The mixture A₅B₂C in a two-dimensional trap, with Gaussian forces

Five bosons A of mass 1, two bosons B of mass 4 and one particle C of mass 4 move in ℝ², each with p²/2m + ½mx² (ħ = ω = 1). A pair at distance r has V = 0 for AA, V = −0.4 exp(−r²/2.25) for AB, V = 0.2 exp(−r²/2.25) for AC, V = 0.4 exp(−r²/2.25) for BB and V = 0.2 exp(−r²/2.25) for BC. E is the ground-state energy.

Bounds, including those on the pairs' levels, are rounded outwards (lower ones down, upper ones up). The gap and percentages come from the printed numbers.

The total mass is 5 + 8 + 4 = 17. Post's identity makes H − 1 a sum of pair terms ½wp² + ½kr² + V, with k = mm′/17 and w = (m + m′)²/(17mm′). Bazley's projection certifies their levels.
pair | number | k | w | √(wk) | first order | level ≥
AA | 10 | 1/17 | 4/17 | 0.1176 | 0.1176 + 0 | 0.1176
AB | 10 | 4/17 | 25/68 | 0.2941 | 0.2941 − 0.2571 | 0.0235
AC | 5 | 4/17 | 25/68 | 0.2941 | 0.2941 + 0.1286 | 0.4185
BB | 1 | 16/17 | 4/17 | 0.4706 | 0.4706 + 0.3273 | 0.7936
BC | 2 | 16/17 | 4/17 | 0.4706 | 0.4706 + 0.1636 | 0.6332
So E ≥ 1 + 10 × 0.1176 + 10 × 0.0235 + 5 × 0.4185 + 0.7936 + 2 × 0.6332 = 6.5635.

The internal kinetic energy of A₅ and B₂ can be reshared, since any normalized mix of pᵢ − P/N, pⱼ − P′/N′ and two species' relative momentum is conjugate to r, with P and P′ their total momenta. A share s from N bosons of total mass M gives like pairs w = 4s/M, and n unlike pairs √w = Σ√(s(N − 1)²/Mn) + √((M + M′)²/17MM′n). A gives 0.24 (was 5/17) to AA, 0.63 (was 8/17) to AB and 0.13 (was 4/17) to AC; B gives 0.47 (was 5/17) to AB, 0.33 (was 8/17) to BB and 0.2 (was 4/17) to BC (0.52 s to optimize).
pair | w, rounded down | √(wk) | first order | level ≥
AA | 0.24 × 4/5 ≥ 0.19200 | 0.10627 | 0.1063 + 0 | 0.1062
AB | [√(0.63 × 8/25) + √(0.47 × 1/80) + √(169/6800)]² ≥ 0.46689 | 0.3314 | 0.3314 − 0.2460 | 0.0723
AC | [√(0.13 × 16/25) + √(81/1700)]² ≥ 0.25677 | 0.2458 | 0.2458 + 0.1366 | 0.3779
BB | 0.33 × 1/2 ≥ 0.16500 | 0.3941 | 0.3941 + 0.3372 | 0.7273
BC | [√(0.2 × 1/16) + √(9/68)]² ≥ 0.22620 | 0.4614 | 0.4614 + 0.1642 | 0.6246
Now E ≥ 1 + 10 × 0.1062 + 10 × 0.0723 + 5 × 0.3779 + 0.7273 + 2 × 0.6246 = 6.6510.

From above take exp(−½Σar²), with a = 0.06 for AA, 0.31 for AB, 0.2 for AC, 0.84 for BB and 0.88 for BC. A pair has ⟨r²⟩ = R and ⟨exp(−r²/2.25)⟩ = (1 + R/2.25)^(−1), where R is its resistance in a network of conductances a. Modes within A have stiffness 5 × 0.06 + 2 × 0.31 + 1 × 0.2 = 1.12 and within B have stiffness 5 × 0.31 + 2 × 0.84 + 1 × 0.88 = 4.11. Energies are rounded up.
pair | R | (1/2)a(1/m + 1/m′) | (1/2)kR | ⟨V⟩ | all such pairs
AA | 2/1.12 ≈ 1.7857143 | 0.060000 | 0.052522 | 0 | 1.125220
AB | (4/5)/1.12 + (1/2)/4.11 + 1/3.73768 ≈ 1.103486 | 0.193750 | 0.129822 | −0.268377 | 0.551950
AC | (4/5)/1.12 + 1/2.1226 ≈ 1.1854 | 0.125000 | 0.139459 | 0.130990 | 1.977245
BB | 2/4.11 ≈ 0.486618 | 0.210000 | 0.228997 | 0.328874 | 0.767871
BC | (1/2)/4.11 + 1/2.5160976 ≈ 0.5190954 | 0.220000 | 0.244281 | 0.162508 | 1.253578
With the centre of mass, E ≤ 6.6759.

So 6.6510 ≤ E ≤ 6.6759. The gap 0.0249 is 0.62% of the trial state's Σ|⟨V⟩| = 3.99, and resharing closed 78% of Post's. Gaussians of the unrounded widths overshoot the reshared levels by totals of 0.0008 for AA, 0.0070 for AB, 0.0043 for AC, 0.0001 for BB and 0.0001 for BC, leaving 0.0126 for the trial state's extra kinetic energy and rounding. Attraction wins, as E is below the free 8.

Changing only AB gives:
V for AB | A's share to AB | Post | reshared | upper
0.4 exp(−r²/2.25) | 0.33 | 11.665 | 11.707 | 11.739
−0.2 exp(−r²/2.25) | 0.58 | 7.947 | 7.986 | 7.999
−0.8 exp(−r²/2.25) | 0.72 | 3.651 | 3.884 | 3.935